Raising a lower bound with batches of operators: 7 electrons in 6 orbitals of the radical [CH2]OC(=C)C

The radical C₄H₇O (SMILES [CH2]OC(=C)C, with its heavy atoms numbered from the left). Bond lengths in Å: C1–H6, C1–H7 1.07. We keep 7 electrons in 6 localized ROHF/6-31G* orbitals of the doublet, and freeze the other 32. Filled in the mean field: 1 = σ(C1–H6), 2 = σ(C1–H7), 3 = p(O). Half filled: 4 = p(C1). Empty: 5 = σ*(C1–H7), 6 = σ*(C1–H6).

Let a_p and b_p remove an up and a down electron from orbital p, and E_pq = a_p†a_q + b_p†b_q. Then H = Σ h_pq E_pq + ½ Σ (pq|rs) (E_pq E_rs − δ_qr E_ps) is defined by these rounded integrals, with h_pq = h_qp and (pq|rs) = (qp|rs) = (rs|pq). Any others are set to zero. That can drop small repulsion integrals. With that and the rounding, this H is only a model of the active space. Energies are in millihartree.
h11 = −3245, h22 = −3244, h33 = −2793, h44 = −2815, h55 = −2313, h66 = −2308, h12 = −132, h15 = 1, h16 = −371, h25 = −376, h26 = −1, h34 = −179, h56 = 9
(11|11) = 712, (11|22) = 396, (11|33) = 293, (11|44) = 471, (11|55) = 406, (11|66) = 652, (22|22) = 711, (22|33) = 299, (22|44) = 468, (22|55) = 651, (22|66) = 405, (33|33) = 687, (33|44) = 376, (33|55) = 300, (33|66) = 299, (44|44) = 521, (44|55) = 456, (44|66) = 458, (55|55) = 650, (55|66) = 412, (66|66) = 651
(12|12) = 12, (14|14) = 44, (15|15) = 20, (16|16) = 156, (24|24) = 43, (25|25) = 156, (26|26) = 19, (34|34) = 55, (45|45) = 26, (46|46) = 27, (56|56) = 21
(11|12) = 12, (11|15) = −17, (11|16) = 10, (11|25) = 95, (11|26) = 31, (11|34) = 60, (22|12) = 11, (22|15) = 32, (22|16) = 93, (22|25) = 11, (22|26) = −14, (22|34) = 60, (33|15) = −15, (33|16) = 51, (33|25) = 50, (33|26) = −15, (33|34) = −94, (33|56) = −27, (44|12) = 17, (44|16) = 100, (44|25) = 102, (44|34) = 56, (44|56) = −12, (55|15) = 24, (55|16) = 98, (55|26) = −13, (55|34) = 57, (66|15) = −15, (66|16) = −11, (66|25) = 99, (66|26) = 24, (66|34) = 55
(12|15) = 11, (12|16) = 12, (12|25) = 14, (12|26) = 11, (12|56) = 10, (13|14) = 11, (14|24) = 24, (14|45) = 16, (14|46) = 29, (15|56) = 16, (16|25) = 38, (16|34) = 19, (16|56) = −13, (23|24) = 11, (24|45) = 29, (24|46) = 16, (25|34) = 19, (25|56) = −13, (26|56) = 15, (45|46) = 11

E₀ is the lowest energy of this finite-basis H for 7 electrons with total spin 1/2. ⟨H⟩ is linear in the moments γ_pq = ⟨E_pq⟩ and Γ(pq|rs) = ⟨E_pq E_rs⟩ − δ_qr γ_ps, the spin-free one- and two-electron reduced density matrices (RDMs). As H is real, we can take the state to be real, with γ_pq = γ_qp and Γ(pq|rs) = Γ(rs|pq) = Γ(qp|sr). Minimizing ⟨H⟩ over all values of the moments that meet a chosen set of necessary conditions is a semidefinite program, and gives a lower bound (the variational 2-RDM method, or bootstrap).

Our operators are the excitations E_pq, the triplet excitations M_pq = √6 b_p†a_q, the singlet pairs S_pq = b_q a_p + b_p a_q, the triplet pairs T_pq = √6 a_q a_p, the hole pairs S† and T†, and c_p = √2 a_p and c†. The square roots only clear fractions. Averaging a state over all directions of its spin leaves γ and Γ unchanged, so we always do so, for trial states too. Then γ and Γ determine the averages of our operators' products, through ⟨a_p†a_q⟩ = γ_pq/2, ⟨a_p†b_r†b_s a_q⟩ = [2Γ(pq|rs) + Γ(ps|rq)]/6 and ⟨a_p†a_r†a_s a_q⟩ = [Γ(pq|rs) − Γ(ps|rq)]/6, and the same with a and b exchanged.

The N-representability conditions that we impose are:
- Sum rules, two for the number of electrons and one for the total spin: Σ γ_pp = 7, Σ_r Γ(pq|rr) = 6γ_pq and Σ Γ(pq|qp) = −12.
- The square O†O has ⟨O†O⟩ ≥ 0 for every real combination O of the operators in a chosen basis, so that their moment matrix ⟨A†B⟩ is positive semidefinite. It has a block for each type of operator, and the constant 1 counts as type E. Complete blocks give the P (S, T), Q (S†, T†) and G (E, M) conditions.

For a cubic operator O, the three-body terms cancel in the anticommutator {O†, O} = O†O + OO†, which we take as its square. So ⟨{O†, O}⟩ ≥ 0 is one more condition on the same moments (Erdahl). Cubic operators in the basis get blocks of their own, with entries ⟨{A†, B}⟩. The blocks Ec and Ma hold the products E_pq c_r (spin 1/2) and M_pq a_r (spin 3/2), and if complete they give the T2 condition. Sc and Ta hold S_pq c_r (spin 1/2) and T_pq a_r (spin 3/2), and give T1. Not all are independent, as S_pq c_r + S_qr c_p + S_rp c_q = 0.

This H is small enough to diagonalize, so we do that first. To make a trial state, we take the main kets of the exact lowest state, and optimize and round their amplitudes. This trial state, which we don't normalize, gives an upper bound. In its kets, pq creates the singlet pair a_p†b_q† + a_q†b_p†, pp creates a_p†b_p†, and a lone p creates a_p†.
ψ = 500|11 22 33 4⟩ − 42|11 33 55 4⟩ − 42|22 33 66 4⟩ + 19|11 33 45 2⟩ + 18|22 33 46 1⟩ + 8|11 25 33 4⟩ + 8|16 22 33 4⟩ − 8|16 25 33 4⟩ + 5|11 25 44 3⟩ + 5|16 22 44 3⟩ − 4|11 24 33 6⟩ − 4|11 33 66 4⟩ − 4|14 22 33 5⟩ − 4|22 33 55 4⟩ + 4|33 55 66 4⟩ + 2|11 33 46 2⟩ − 2|12 33 55 4⟩ − 2|12 33 66 4⟩ + 2|22 33 45 1⟩ − |11 33 56 4⟩ − |33 45 66 2⟩ − |33 46 55 1⟩
Its energy is U ≈ −12886.535, and its correlation energy, counted from its first ket, is 34. The orbitals hold 1.98, 1.98, 2.00, 1.00, 0.02 and 0.02 electrons. By the gap we mean U minus the lower bound, and by a gain or loss a rise or fall of the lower bound. We also use E₀ to judge our progress and decide when to stop.

We start with every linear and quadratic operator in the basis. The bound is then −12892.78.

For a large molecule, one solve for each operator is too slow, so here we add batches of up to 8. A candidate is an operator or small group that would give its block a negative eigenvalue at the minimizer, and its square is that of the lowest eigenvector. In each round we shortlist up to 80 candidates, by cheap estimates that use ψ. Choices are made before rounding, and ties or very near ties are broken arbitrarily. Gains, losses and computed bounds follow from the rounded gaps, so a very small gain or loss shows as zero. Moments, matrix entries, weights and other diagnostics are each rounded from unrounded values, so they can disagree in the last digits, or show as zero when small. Numbers are computed in floating point unless they are called proved. Proved bounds are rounded outwards, and the windows between them come from the printed numbers, as do percentages. By the minimizer we mean the optimal moments, taken near their analytic centre if they aren't unique.

If a square averages to −v at the minimizer, forcing it up to zero should raise the bound by about kv²/2, where k is its stiffness. A new operator often gains more than that, since it allows other squares too. One extra solve gives the stiffness of every square: 1/k = gᵀ(∇²Φ)⁻¹g, where g is the gradient of that average with respect to the independent moments, and Φ = −μ Σ log det is the interior-point solver's barrier, summed over the blocks and scalar inequalities, at the central path's point with μ = gap/200.

Candidates can overlap, if they push the minimizer the same way. With C_ij = g_iᵀ(∇²Φ)⁻¹g_j, the overlap of two is C_ij/√(C_ii C_jj), and a batch's joint estimate is the maximum of w·v − wᵀCw/2 over weights w ≥ 0. We fill batches in several ways: by violation per operator, by estimate per operator, by whatever adds most to the joint estimate per operator, and by estimate within each of the two most promising blocks, if that gives a full batch that is new. To offset the factors √6, we divide the violations in blocks Ma and Ta by 1.5 before comparing them. We then solve again for each batch and keep the best. The gains of single candidates and pairs are shown only for comparison, and the pairs are mostly those with the lowest and highest overlaps.

The dual solution is a certificate: it writes ⟨H⟩ as the bound plus nonnegative terms, such as weighted squares. A term's slack is its value in ψ, so the slacks add up to the gap and show where the bound, or ψ, falls short. In a tight certificate, an operator's square can therefore have a large weight only if the operator nearly annihilates ψ. A certificate's split into squares isn't unique, so squares that we quote in different places can come from different splits.

Round 1. The gap is 6.24.
The off-diagonal moments that lower the minimizer's energy most, relative to ψ, are Γ(25|25) = −0.188 (−0.166 in ψ; coefficient 156 in ⟨H⟩, counting every term with this moment), Γ(16|16) = −0.185 (−0.166 in ψ; coefficient 156 in ⟨H⟩), Γ(14|46) = −0.079 (−0.056 in ψ; coefficient 58 in ⟨H⟩) and Γ(24|45) = −0.080 (−0.058 in ψ; coefficient 58 in ⟨H⟩).
The candidates in any of the batches:
add | lowest eigenvector of the enlarged matrix | eigenvalue −v | eigenvector's square in ψ | k | kv²/2 | gain
E41c1, E41c6, E46c1, E46c6 | 0.7 E41c6 − 0.7 E46c1 − 0.1 E41c1 + 0.1 E46c6 | −0.021 | 0.0036 | 2400 | 0.53 | 0.50
E42c2, E42c5, E45c2, E45c5 | 0.7 E42c5 − 0.7 E45c2 − 0.1 E42c2 + 0.1 E45c5 | −0.022 | 0.0032 | 2400 | 0.58 | 0.54
E65c2 | E65c2 | −0.00093 | 0.0047 | 9800 | <0.01 | 0.01
M12a5, M21a5, M22a6, M55a6 | 0.6 M12a5 + 0.5 M22a6 − 0.5 M55a6 + 0.3 M21a5 | −0.013 | 0.0071 | 8100 | 0.68 | 0.59
M54a5 | M54a5 | −0.000028 | 0.0055 | 2900 | <0.01 | 0.00
S11c6, S22c6, S25c1 | 0.7 S11c6 + 0.6 S25c1 − 0.3 S22c6 | −0.014 | 0.0031 | 6500 | 0.64 | 0.88
S12c5 | S12c5 | −0.0010 | 0.0038 | 5500 | <0.01 | 0.01
S22c4, S24c5, S45c2, S55c4 | 0.7 S24c5 − 0.7 S45c2 + 0.05 S22c4 − 0.05 S55c4 | −0.023 | 0.0034 | 2400 | 0.63 | 0.59
Some pairs of them:
one | other | overlap | gain from both
E42c2, E42c5, E45c2, E45c5 | S22c4, S24c5, S45c2, S55c4 | 0.92 | 0.59
E65c2 | S11c6, S22c6, S25c1 | 0.19 | 0.88
M12a5, M21a5, M22a6, M55a6 | S11c6, S22c6, S25c1 | 0.62 | 0.93
M54a5 | S22c4, S24c5, S45c2, S55c4 | −0.32 | 0.63
The batches:
filled by | candidates | sum of estimates | joint estimate | gain
most violated | S22c4, S24c5, S45c2, S55c4; E42c2, E42c5, E45c2, E45c5 | 1.21 | 0.64 | 0.59
highest estimates | S11c6, S22c6, S25c1; M12a5, M21a5, M22a6, M55a6; E65c2 | 1.32 | 0.78 | 0.93
best joint estimate | S11c6, S22c6, S25c1; S22c4, S24c5, S45c2, S55c4; M54a5 | 1.27 | 1.1 | 1.17
block Sc only | S11c6, S22c6, S25c1; S22c4, S24c5, S45c2, S55c4; S12c5 | 1.27 | 1.1 | 1.22
block Ec only | E42c2, E42c5, E45c2, E45c5; E41c1, E41c6, E46c1, E46c6 | 1.11 | 1.1 | 0.96
We keep S11c6, S12c5, S22c4, S22c6, S24c5, S25c1, S45c2 and S55c4. To see why S45c2 and S22c4 go together, note that S45c2|11 33 45 2⟩ = S22c4|11 22 33 4⟩ and S45c2|11 25 33 4⟩ = −0.5 S22c4|11 22 33 4⟩. In ψ, |11 33 45 2⟩, |11 25 33 4⟩ and |11 22 33 4⟩ have amplitudes 19, 8 and 500, so they cancel in S45c2 − 0.03 S22c4. Its square averages to 0.0052 in ψ, against 0.0093 for S45c2 alone. The new certificate has S22c4 in the square of S45c2 − S24c5 − 0.06 S22c4 + 0.05 S55c4, with weight 16.

Round 2. The gap is 5.02.
Terms with most slack, taking at most one from each block: the square of E46 + 0.84 E31 + 0.28 E32 + 0.26 E14 + … with weight 80 has 0.8; the square of S14† − 0.76 S36† + 0.28 S24† + 0.08 S46† + … with weight 91 has 0.7; the square of M11 + M66 − 0.95 M22 − 0.66 M55 + … with weight 23 has 0.7.
The candidates in any of the batches:
add | eigenvector | −v | in ψ | k | kv²/2 | gain
E15c2 | E15c2 | −0.00081 | 0.0044 | 7800 | <0.01 | 0.00
E26c1 | E26c1 | −0.0043 | 0.0042 | 4400 | 0.04 | 0.03
E41c1, E41c6, E45c6 | E41c6 + 0.07 E45c6 − 0.06 E41c1 | −0.011 | 0.0081 | 6500 | 0.39 | 0.30
E42c1, E46c1, E46c6 | E46c1 − 0.07 E46c6 + 0.07 E42c1 | −0.011 | 0.0092 | 6800 | 0.41 | 0.29
M11a6, M41a4 | M11a6 − 0.05 M41a4 | −0.0051 | 0.0042 | 9700 | 0.13 | 0.11
M42a5 | M42a5 | −0.0033 | 0.00072 | 13000 | 0.07 | 0.09
S11c4, S14c6, S45c6 | S14c6 − 0.3 S24c5 + 0.07 S45c6 + 0.07 S45c2 + … | −0.012 | 0.0090 | 7400 | 0.53 | 0.52
S12c4 | 0.7 S45c2 − 0.7 S24c5 − 0.05 S12c4 − 0.04 S22c4 + … | −0.0046 | 0.0041 | 17000 | 0.18 | 0.15
S14c2 | 0.9 S45c2 − 0.5 S24c5 + 0.08 S14c2 − 0.04 S22c4 + … | −0.011 | 0.0080 | 3800 | 0.23 | 0.31
S14c5 | 0.8 S24c5 − 0.5 S45c2 − 0.4 S14c5 + 0.04 S22c4 + … | −0.0049 | 0.0054 | 6700 | 0.08 | 0.12
S26c4 | 0.7 S24c5 − 0.6 S45c2 − 0.4 S26c4 + 0.04 S22c4 + … | −0.0045 | 0.0048 | 12000 | 0.12 | 0.14
S46c2 | 0.8 S45c2 − 0.5 S24c5 − 0.4 S46c2 + 0.04 S55c4 + … | −0.0067 | 0.0069 | 3700 | 0.08 | 0.14
S46c5 | 0.9 S24c5 − 0.5 S45c2 + 0.08 S46c5 + 0.04 S22c4 + … | −0.012 | 0.0076 | 4100 | 0.30 | 0.37
S56c4 | 0.7 S24c5 − 0.7 S45c2 − 0.05 S56c4 + 0.04 S22c4 + … | −0.0048 | 0.0044 | 18000 | 0.21 | 0.16
T12a4, T24a5, T45a6 | T24a5 − 0.021 T12a4 − 0.019 T45a6 | −0.0061 | 0.0017 | 12000 | 0.22 | 0.32
Some pairs of them:
one | other | overlap | gain from both
E41c1, E41c6, E45c6 | E42c1, E46c1, E46c6 | 0.25 | 1.32
E41c1, E41c6, E45c6 | S11c4, S14c6, S45c6 | 0.87 | 0.52
M42a5 | S12c4 | −0.40 | 0.37
S26c4 | S46c2 | 0.84 | 0.18
The batches:
filled by | candidates | sum of estimates | joint estimate | gain
most violated | S46c5; S14c2; S46c2; S14c5; S56c4; S12c4; S26c4; E26c1 | 1.24 | 0.58 | 0.78
highest estimates | S46c5; S14c2; S56c4; S11c4, S14c6, S45c6; S12c4; S26c4 | 1.57 | 0.86 | 1.20
best joint estimate | S46c5; S14c2; M42a5; M11a6, M41a4; T12a4, T24a5, T45a6 | 0.95 | 1.7 | 2.01
block Ec only | E42c1, E46c1, E46c6; E41c1, E41c6, E45c6; E26c1; E15c2 | 0.84 | 0.75 | 1.41
We keep M11a6, M41a4, M42a5, S14c2, S46c5, T12a4, T24a5 and T45a6. Note that M11a6|22 33 46 1⟩ = M41a4|11 22 33 4⟩. These kets have amplitudes 18 and 500 in ψ, so they cancel in M11a6 − 0.036 M41a4. Its square averages to 0.0041 in ψ, against 0.0085 for M11a6 alone. The new certificate has M41a4 in the square of M11a6 − 0.05 M41a4, with weight 85, and its cross terms with M41a4 supply 17 of the coefficient 58 of Γ(14|46) in ⟨H⟩.

Round 3. The gap is 3.01.
Slack in each block or other part of the certificate, leaving out any that rounds to zero: E 1.08, M 0.35, S 0.09, S† 0.56, T 0.01, T† 0.02, Ma 0.41, Sc 0.35, Ta 0.14.
Terms with most slack: the square of E55 + 0.99 E22 − 0.83 E44 − 0.73 E66 + … with weight 66 has 0.41; the square of M11a6 − 0.05 M41a4 with weight 85 has 0.38; the square of S16† + 0.82 S25† + 0.23 S26† + 0.22 S15† + … with weight 63 has 0.26.
The candidates in any of the batches:
add | eigenvector | −v | in ψ | k | kv²/2 | gain
E14c6, E64c6, E66c4 | 0.9 E64c6 + 0.4 E66c4 + 0.06 E14c6 | −0.0049 | 0.0052 | 4100 | 0.05 | 0.04
E41c1, E41c6, E46c1, E46c6 | 0.8 E46c1 − 0.6 E41c6 + 0.09 E41c1 − 0.09 E46c6 | −0.013 | 0.0030 | 2000 | 0.17 | 0.15
E54c4 | E54c4 | −0.0011 | 0.00059 | 7100 | <0.01 | 0.01
M21a6 | 0.7 M11a6 + 0.7 M21a6 − 0.05 M41a4 | −0.0041 | 0.0056 | 3400 | 0.03 | 0.03
M41a2 | M42a5 + 0.02 M41a2 | −0.0012 | 0.0010 | 84000 | 0.06 | 0.05
M45a6 | M42a5 + 0.014 M45a6 | −0.00061 | 0.0010 | 120000 | 0.02 | 0.02
S11c4, S14c6, S46c1, S66c4 | 0.7 S46c1 − 0.7 S14c6 + 0.1 S24c5 − 0.1 S45c2 + … | −0.018 | 0.0036 | 2200 | 0.36 | 0.35
S15c6 | 0.8 S15c6 − 0.6 S11c6 + 0.09 S22c6 + 0.05 S12c5 + … | −0.0058 | 0.0023 | 2900 | 0.05 | 0.04
S16c2 | 0.7 S11c6 + 0.4 S25c1 + 0.4 S16c2 + 0.2 S12c5 + … | −0.0015 | 0.0024 | 13000 | 0.01 | 0.03
S22c5 | 0.7 S25c1 + 0.5 S11c6 + 0.4 S22c5 + 0.3 S12c5 + … | −0.0010 | 0.0016 | 31000 | 0.02 | 0.04
S24c1 | 0.8 S24c5 − 0.6 S45c2 − 0.04 S14c2 − 0.016 S24c1 + … | −0.00037 | 0.0023 | 230000 | 0.02 | 0.03
S26c4 | 0.7 S24c5 − 0.7 S45c2 + 0.1 S26c4 + 0.04 S46c5 + … | −0.00028 | 0.0026 | 83000 | <0.01 | 0.01
S44c2 | 0.8 S44c2 − 0.4 S25c1 − 0.3 S12c5 + 0.1 S11c6 | −0.0037 | 0.0021 | 700 | <0.01 | 0.01
S56c1 | 0.7 S56c1 + 0.6 S11c6 + 0.2 S25c1 − 0.1 S22c6 + … | −0.0026 | 0.0026 | 4500 | 0.02 | 0.02
S66c1 | 0.7 S25c1 + 0.5 S11c6 + 0.4 S66c1 − 0.2 S22c6 + … | −0.0020 | 0.0019 | 11000 | 0.02 | 0.06
Some pairs of them:
one | other | overlap | gain from both
E14c6, E64c6, E66c4 | S26c4 | −0.33 | 0.06
E41c1, E41c6, E46c1, E46c6 | S11c4, S14c6, S46c1, S66c4 | 0.89 | 0.35
E54c4 | S44c2 | 0.91 | 0.01
M45a6 | S44c2 | 0.00 | 0.03
The batches:
filled by | candidates | sum of estimates | joint estimate | gain
most violated | S15c6; S11c4, S14c6, S46c1, S66c4; S44c2; M21a6; S56c1 | 0.46 | 0.40 | 0.42
highest estimates | S11c4, S14c6, S46c1, S66c4; M41a2; S15c6; M21a6; M45a6 | 0.52 | 0.47 | 0.44
best joint estimate | S11c4, S14c6, S46c1, S66c4; M41a2; S15c6; S16c2; S26c4 | 0.48 | 0.52 | 0.45
block Sc only | S11c4, S14c6, S46c1, S66c4; S15c6; S66c1; S22c5; S24c1 | 0.47 | 0.44 | 0.52
block Ec only | E41c1, E41c6, E46c1, E46c6; E14c6, E64c6, E66c4; E54c4 | 0.22 | 0.16 | 0.15
We keep S11c4, S14c6, S15c6, S22c5, S24c1, S46c1, S66c1 and S66c4. Note that S46c1|22 33 46 1⟩ = S11c4|11 22 33 4⟩ and S46c1|16 22 33 4⟩ = −0.5 S11c4|11 22 33 4⟩. In ψ, |22 33 46 1⟩, |16 22 33 4⟩ and |11 22 33 4⟩ have amplitudes 18, 8 and 500, so they cancel in S46c1 − 0.028 S11c4. Its square averages to 0.0049 in ψ, against 0.0084 for S46c1 alone. The new certificate has S11c4 in the square of S14c6 − 0.98 S46c1 + 0.8 S45c2 + 0.06 S11c4 + …, with weight 14.

Round 4. The gap is 2.493.
Off the diagonal, the energy is lowered most by Γ(25|25) = −0.174 (−0.166 in ψ; coefficient 156 in ⟨H⟩), Γ(16|16) = −0.172 (−0.166 in ψ; coefficient 156 in ⟨H⟩) and Γ(14|46) = −0.071 (−0.056 in ψ; coefficient 58 in ⟨H⟩).
The candidates in any of the batches:
add | eigenvector | −v | in ψ | k | kv²/2 | gain
M41a6 | 0.9 M41a6 + 0.4 M42a5 | −0.0039 | 0.00058 | 27000 | 0.21 | 0.325
S11c5 | 0.7 S11c6 + 0.4 S22c5 + 0.4 S25c1 − 0.09 S11c5 + … | −0.00062 | 0.0012 | 32000 | 0.006 | 0.018
S14c5 | 0.7 S24c5 − 0.5 S45c2 + 0.4 S14c5 − 0.4 S46c1 + … | −0.0041 | 0.0060 | 12000 | 0.10 | 0.123
S14c5, S46c2 | 0.6 S24c5 − 0.6 S45c2 + 0.4 S14c5 − 0.3 S46c2 + … | −0.0083 | 0.0073 | 3300 | 0.11 | 0.186
S15c4 | 0.6 S45c2 − 0.5 S24c5 − 0.4 S46c1 + 0.3 S15c4 + … | −0.0019 | 0.0043 | 27000 | 0.049 | 0.100
S24c6, S45c1, S45c6 | 0.6 S14c6 − 0.5 S46c1 + 0.4 S24c6 − 0.4 S45c1 + … | −0.012 | 0.0074 | 3400 | 0.24 | 0.310
S24c6, S56c4 | 0.7 S14c6 − 0.5 S46c1 + 0.4 S24c6 − 0.2 S45c2 + … | −0.0074 | 0.0062 | 10000 | 0.27 | 0.241
S25c6 | 0.6 S15c6 + 0.5 S25c6 − 0.5 S66c1 + 0.1 S12c5 + … | −0.0024 | 0.0015 | 13000 | 0.037 | 0.042
S26c1 | 0.9 S26c1 − 0.2 S25c1 + 0.2 S66c1 + 0.2 S12c5 + … | −0.0037 | 0.0024 | 5800 | 0.040 | 0.055
S26c5, S55c2, S56c1, S56c2 | 0.6 S56c2 − 0.5 S26c5 + 0.4 S56c1 + 0.4 S55c2 + … | −0.010 | 0.0031 | 4400 | 0.22 | 0.328
S44c1 | 0.8 S44c1 + 0.5 S66c1 − 0.4 S15c6 + 0.2 S11c6 + … | −0.0038 | 0.0019 | 2500 | 0.018 | 0.029
S45c6 | 0.8 S14c6 − 0.6 S46c1 + 0.1 S24c5 + 0.05 S45c6 + … | −0.0033 | 0.0031 | 18000 | 0.10 | 0.077
S56c2 | 0.8 S56c2 + 0.5 S66c1 − 0.3 S15c6 − 0.1 S12c5 + … | −0.0038 | 0.0020 | 7800 | 0.056 | 0.064
T14a6 | T14a6 + 0.1 T24a5 + … | −0.0055 | 0.00054 | 19000 | 0.29 | 0.442
T24a6 | T24a5 − 0.07 T24a6 + … | −0.00017 | 0.0011 | 170000 | 0.002 | 0.009
Some pairs of them:
one | other | overlap | gain from both
S14c5, S46c2 | S15c4 | 0.82 | 0.190
S14c5, S46c2 | S24c6, S45c1, S45c6 | 0.93 | 0.317
S24c6, S56c4 | S26c1 | 0.09 | 0.287
S26c1 | S56c2 | −0.39 | 0.210
The batches:
filled by | candidates | sum of estimates | joint estimate | gain
most violated | S14c5, S46c2; S24c6, S45c1, S45c6; S44c1; S56c2; S26c1 | 0.464 | 0.40 | 0.560
highest estimates | T14a6; M41a6; S24c6, S56c4; S14c5; S45c6; S56c2; S15c4 | 1.075 | 0.75 | 0.846
best joint estimate | T14a6; S24c6, S56c4; T24a6; S25c6; M41a6; S11c5; S56c2 | 0.871 | 0.76 | 0.860
block Sc only | S24c6, S56c4; S14c5; S45c6; S26c5, S55c2, S56c1, S56c2 | 0.69 | 0.53 | 0.623
We keep M41a6, S11c5, S24c6, S25c6, S56c2, S56c4, T14a6 and T24a6. Since M41a6 takes an electron from the nearly empty σ*(C1–H6), and its adjoint puts an electron into the nearly full σ(C1–H6), both nearly annihilate ψ, and its square averages to only 0.0007 there. The new certificate has M41a6 in the square of M41a6 + 0.76 M42a5, with weight 35.

Round 5. The gap is 1.633.
The candidates in any of the batches:
add | eigenvector | −v | in ψ | k | kv²/2 | gain
M11a4, M22a4, M54a5, M64a6 | 0.5 M22a4 − 0.5 M11a4 + 0.5 M64a6 − 0.4 M54a5 + … | −0.0014 | 0.0044 | 15000 | 0.015 | 0.019
M11a5, M12a5, M12a6, M21a5 | 0.7 M11a6 + 0.5 M11a5 + 0.4 M12a5 + 0.1 M21a5 + … | −0.0020 | 0.0072 | 5200 | 0.010 | 0.013
M42a6 | 0.9 M41a6 + 0.4 M42a5 + 0.05 M42a6 | −0.000067 | 0.00066 | 180000 | <0.001 | 0.002
S11c2 | 0.6 S15c6 − 0.5 S66c1 + 0.4 S25c6 − 0.014 S11c2 + … | −0.0013 | 0.0018 | 52000 | 0.044 | 0.053
S12c6 | 0.7 S12c6 − 0.6 S12c5 − 0.2 S11c6 − 0.1 S66c1 + … | −0.0018 | 0.0011 | 5200 | 0.008 | 0.013
S14c5 | 0.6 S45c2 − 0.5 S24c5 + 0.4 S46c1 − 0.2 S14c5 + … | −0.0011 | 0.0025 | 37000 | 0.022 | 0.038
S15c4 | 0.7 S14c6 − 0.6 S46c1 + 0.2 S15c4 + 0.2 S24c6 + … | −0.0013 | 0.0026 | 36000 | 0.030 | 0.077
S16c2 | 0.7 S16c2 + 0.5 S12c5 + 0.3 S11c6 + 0.3 S22c5 + … | −0.0019 | 0.0011 | 11000 | 0.020 | 0.034
S26c1 | 0.8 S26c1 + 0.4 S66c1 − 0.3 S22c5 − 0.2 S25c1 + … | −0.0017 | 0.0022 | 11000 | 0.016 | 0.026
S26c4 | 0.7 S45c2 − 0.6 S24c5 − 0.3 S26c4 − 0.2 S24c6 + … | −0.0015 | 0.0021 | 18000 | 0.020 | 0.056
S44c2 | 0.6 S44c2 + 0.5 S56c2 − 0.4 S12c5 − 0.3 S25c1 + … | −0.0021 | 0.0023 | 3600 | 0.008 | 0.020
S45c1 | 0.6 S46c1 − 0.5 S14c6 + 0.3 S45c1 + 0.3 S45c2 + … | −0.0033 | 0.0042 | 7200 | 0.039 | 0.063
S55c1 | 0.7 S66c1 + 0.5 S25c6 + 0.4 S11c6 − 0.3 S55c1 + … | −0.0033 | 0.0035 | 12000 | 0.065 | 0.113
S55c2, S66c2 | 0.8 S55c2 + 0.4 S56c2 − 0.3 S25c1 + 0.3 S22c5 + … | −0.0043 | 0.0029 | 9900 | 0.092 | 0.152
Some pairs of them:
one | other | overlap | gain from both
M42a6 | S14c5 | −0.32 | 0.046
S14c5 | S45c1 | 0.62 | 0.079
S15c4 | S45c1 | 0.89 | 0.079
S26c4 | S45c1 | 0.87 | 0.066
The batches:
filled by | candidates | sum of estimates | joint estimate | gain
most violated | S45c1; S55c1; S55c2, S66c2; S44c2; S16c2; S12c6; S26c1 | 0.248 | 0.20 | 0.361
highest estimates | S55c1; S11c2; S55c2, S66c2; S45c1; S15c4; S14c5; S26c4 | 0.312 | 0.19 | 0.373
best joint estimate | S55c1; S55c2, S66c2; S11c2; S45c1; S26c1; S16c2; M42a6 | 0.276 | 0.23 | 0.443
block Ma only | M11a4, M22a4, M54a5, M64a6; M11a5, M12a5, M12a6, M21a5 | 0.025 | 0.025 | 0.030
We keep M42a6, S11c2, S16c2, S26c1, S45c1, S55c1, S55c2 and S66c2. Since M42a6 takes an electron from the nearly empty σ*(C1–H6), and its adjoint puts an electron into the nearly full σ(C1–H7), both nearly annihilate ψ, and its square averages to only 0.046 there. The new certificate has M42a6 in the square of M41a6 + 0.92 M42a5 + 0.06 M42a6, with weight 59, and its cross terms with M42a6 supply −12 of the coefficient −24 of Γ(44|56) in ⟨H⟩.

Round 6. The gap is 1.190.
Terms with most slack: the square of S66c1 − 0.94 S55c2 + 0.68 S25c1 − 0.66 S25c6 + … with weight 21 has 0.14; the square of E16 + 0.83 E25 + 0.17 E34 − 0.67 + … with weight 287 has 0.13; the square of S44† + 0.49 S16† + 0.48 S25† + 0.31 S12† + … with weight 39 has 0.07.
Off the diagonal, the energy is lowered most by γ25 = −0.0040 (−0.0055 in ψ; coefficient −752 in ⟨H⟩), Γ(16|22) = −0.012 (−0.007 in ψ; coefficient 186 in ⟨H⟩), γ12 = 0.0035 (0.0001 in ψ; coefficient −264 in ⟨H⟩) and Γ(25|25) = −0.171 (−0.166 in ψ; coefficient 156 in ⟨H⟩).
The candidates in any of the batches:
add | eigenvector | −v | in ψ | k | kv²/2 | gain
M12a4 | 0.7 M42a5 + 0.7 M41a6 − 0.04 M12a4 + 0.04 M42a6 | −0.000064 | 0.00064 | 510000 | 0.001 | 0.004
M21a4 | 0.8 M41a6 + 0.6 M42a5 + 0.05 M42a6 − 0.04 M21a4 | −0.000076 | 0.00068 | 460000 | 0.001 | 0.005
M31a6 | 0.8 M41a6 + 0.6 M42a5 − 0.1 M31a6 + 0.04 M42a6 | −0.000065 | 0.00063 | 180000 | <0.001 | 0.001
M32a5 | 0.7 M42a5 + 0.7 M41a6 − 0.1 M32a5 + 0.04 M42a6 | −0.00010 | 0.00067 | 130000 | 0.001 | 0.003
M35a6 | 0.8 M41a6 + 0.6 M42a5 + 0.05 M42a6 − 0.002 M35a6 | −0.000029 | 0.00061 | 790000 | <0.001 | 0.002
M41a5 | 0.8 M42a5 + 0.6 M41a6 + 0.1 M41a5 + 0.08 M42a6 | −0.00050 | 0.0012 | 120000 | 0.015 | 0.035
M54a6, M64a5 | 0.7 M41a6 + 0.7 M42a5 − 0.06 M54a6 − 0.06 M64a5 + … | −0.00019 | 0.00083 | 220000 | 0.004 | 0.011
S15c4 | 0.7 S24c5 − 0.6 S45c2 + 0.2 S14c6 − 0.09 S15c4 + … | −0.00017 | 0.0013 | 260000 | 0.004 | 0.008
S16c5 | 0.8 S16c5 − 0.3 S66c1 − 0.3 S56c2 − 0.2 S66c2 + … | −0.0010 | 0.0019 | 18000 | 0.009 | 0.013
S22c1 | 0.7 S55c2 + 0.4 S56c2 + 0.3 S55c1 + 0.03 S22c1 + … | −0.0021 | 0.0044 | 21000 | 0.046 | 0.065
S44c1 | 0.6 S26c1 + 0.5 S44c1 + 0.4 S66c1 − 0.4 S15c6 + … | −0.0020 | 0.0022 | 3700 | 0.007 | 0.027
S44c1, S44c6, S56c1 | 0.5 S56c1 − 0.5 S44c6 + 0.4 S44c1 − 0.3 S15c6 + … | −0.0046 | 0.0022 | 5600 | 0.059 | 0.079
S44c2 | 0.7 S44c2 + 0.5 S56c2 − 0.3 S12c5 + 0.2 S55c2 + … | −0.0037 | 0.0020 | 3700 | 0.025 | 0.041
S44c5 | 0.7 S56c2 + 0.5 S25c6 − 0.4 S44c5 + 0.2 S55c2 + … | −0.00090 | 0.0011 | 7800 | 0.003 | 0.011
S44c6 | 0.7 S44c6 + 0.6 S15c6 − 0.2 S66c1 + 0.1 S25c6 + … | −0.0029 | 0.0015 | 2300 | 0.010 | 0.028
S55c6 | 0.6 S16c2 + 0.5 S12c5 + 0.4 S26c1 + 0.018 S55c6 + … | −0.00088 | 0.0011 | 37000 | 0.014 | 0.020
S56c1 | 0.7 S56c1 + 0.4 S66c1 + 0.4 S56c2 + 0.2 S66c2 + … | −0.0012 | 0.0018 | 12000 | 0.009 | 0.013
S66c5 | 0.6 S12c5 − 0.5 S25c1 + 0.3 S22c5 − 0.023 S66c5 + … | −0.0017 | 0.0016 | 22000 | 0.032 | 0.041
Some pairs of them:
one | other | overlap | gain from both
S15c4 | S44c2 | −0.05 | 0.049
S16c5 | S56c1 | 0.91 | 0.013
S44c1 | S44c5 | 0.84 | 0.034
S44c2 | S44c5 | −0.44 | 0.056
The batches:
filled by | candidates | sum of estimates | joint estimate | gain
most violated | S44c2; S44c6; S22c1; S44c1; S66c5; S56c1; S16c5; S44c5 | 0.141 | 0.10 | 0.191
highest estimates | S22c1; S66c5; S44c2; S44c1, S44c6, S56c1; M41a5; S55c6 | 0.191 | 0.13 | 0.238
best joint estimate | S22c1; S44c1, S44c6, S56c1; S66c5; S55c6; S15c4; M41a5 | 0.170 | 0.13 | 0.248
block Sc only | S22c1; S66c5; S44c2; S44c1, S44c6, S56c1; S55c6; S16c5 | 0.185 | 0.12 | 0.219
block Ma only | M41a5; M54a6, M64a5; M21a4; M12a4; M32a5; M31a6; M35a6 | 0.022 | 0.018 | 0.053
We keep M41a5, S15c4, S22c1, S44c1, S44c6, S55c6, S56c1 and S66c5. The new certificate has M41a5 in the square of M41a6 + 0.98 M42a5 + 0.08 M42a6 + 0.07 M41a5, with weight 69, and its cross terms with M41a5 supply −19 of the coefficient −24 of Γ(44|56) in ⟨H⟩.

Round 7. The gap is 0.942.
Slack by part: E 0.18, M 0.09, S 0.02, S† 0.05, T† 0.03, Ma 0.09, Sc 0.46, Ta 0.02.
The candidates in any of the batches:
add | eigenvector | −v | in ψ | k | kv²/2 | gain
S13c6 | 0.7 S46c1 − 0.6 S14c6 − 0.3 S13c6 + 0.1 S45c1 + … | −0.00048 | 0.0013 | 15000 | 0.002 | 0.006
S23c5 | 0.7 S45c2 − 0.6 S24c5 − 0.3 S23c5 + 0.1 S14c6 + … | −0.00053 | 0.0010 | 14000 | 0.002 | 0.006
S26c4 | 0.7 S24c5 − 0.7 S45c2 − 0.1 S15c4 + 0.1 S26c4 + … | −0.00026 | 0.0010 | 250000 | 0.008 | 0.014
S34c1 | 0.8 S44c6 − 0.4 S66c1 + 0.2 S25c6 + 0.03 S34c1 + … | −0.00075 | 0.00064 | 9900 | 0.003 | 0.008
S34c1, S34c2, S44c5 | 0.7 S44c5 + 0.6 S44c6 − 0.1 S55c2 − 0.1 S56c2 + … | −0.0028 | 0.00050 | 4800 | 0.019 | 0.034
S34c2, S44c5 | 0.8 S44c5 + 0.5 S44c6 − 0.2 S55c2 − 0.1 S56c2 + … | −0.0020 | 0.00051 | 4500 | 0.009 | 0.017
S34c5, S34c6, S44c2 | 0.6 S44c2 − 0.6 S44c1 + 0.3 S55c2 − 0.2 S34c5 + … | −0.0014 | 0.00088 | 7300 | 0.007 | 0.017
S34c5, S44c2 | 0.6 S44c2 + 0.4 S55c2 + 0.3 S56c2 − 0.3 S44c1 + … | −0.00088 | 0.0011 | 7700 | 0.003 | 0.007
S34c6 | 0.6 S44c1 − 0.5 S11c6 + 0.4 S56c1 − 0.2 S34c6 + … | −0.00048 | 0.0015 | 14000 | 0.002 | 0.004
S46c2 | 0.7 S24c5 − 0.7 S45c2 − 0.1 S15c4 − 0.1 S46c2 + … | −0.00026 | 0.0010 | 240000 | 0.008 | 0.014
Some pairs of them:
one | other | overlap | gain from both
S23c5 | S34c2, S44c5 | −0.14 | 0.027
S26c4 | S34c5, S44c2 | 0.06 | 0.021
S26c4 | S46c2 | 1.00 | 0.014
S34c5, S44c2 | S34c6 | 0.38 | 0.017
The batches:
filled by | candidates | sum of estimates | joint estimate | gain
most violated | S34c2, S44c5; S34c1; S23c5; S34c6; S13c6; S34c5, S44c2 | 0.021 | 0.018 | 0.060
highest estimates | S26c4; S46c2; S34c1, S34c2, S44c5; S34c5, S34c6, S44c2 | 0.042 | 0.031 | 0.053
best joint estimate | S26c4; S34c1, S34c2, S44c5; S23c5; S13c6; S34c5, S44c2 | 0.034 | 0.035 | 0.069
We keep S13c6, S23c5, S26c4, S34c1, S34c2, S34c5, S44c2 and S44c5. Note that S44c6|16 22 44 3⟩ = −2 S34c1|11 22 33 4⟩. These kets have amplitudes 5 and 500 in ψ, so they cancel in S44c6 + 0.02 S34c1. Its square averages to 0.0000090 in ψ, against 0.00078 for S44c6 alone.

With 56 operators added, the bound is −12887.408 and the gap is 0.873. We stop here, because none of the batches that we try next would close even a twentieth of the gap.

To judge what completing one block would gain, we can add up kv²/2 over the negative eigenvectors that it would have at the last minimizer:
block | lowest eigenvalue | Σ kv²/2 | gain
Ec | −0.0012 | 0.53 | 0.465
Ma | −0.0027 | 0.16 | 0.231
Sc | −0.00075 | 0.013 | 0.024
Ta | −0.00016 | 0.005 | 0.007
Completing every cubic block would leave a gap of 0.400.

The sum-of-squares certificate for the conditions that we chose, rounded to rational numbers and verified in exact arithmetic, proves E₀ ≥ −12887.409. These are some of its main squares:
weight | operator | slack
436 | E16 − 0.15 E15 + 0.15 E25 − 0.32 + … | 0.09
413 | E25 − 0.16 E26 + 0.1 E15 − 0.36 + … | 0.07
48 | S25c6 + 0.74 S55c2 + 0.52 S56c2 − 0.29 S26c1 + … | 0.05
47 | S14c6 − 0.91 S46c1 + 0.47 S45c2 − 0.44 S24c5 + … | 0.08
37 | S24c5 − 0.86 S45c2 − 0.16 S45c1 − 0.15 S15c4 + … | 0.06
22 | S56c2 + 0.91 S56c1 + 0.6 S55c2 + 0.49 S66c1 + … | 0.08

With the trial state, we have proved −12887.409 ≤ E₀ ≤ −12886.535, a window of 0.874, or 2.6% of ψ's correlation energy. Our earlier diagonalization gave E₀ ≈ −12886.670, so the lower bound is off by 0.739 and the upper by 0.135.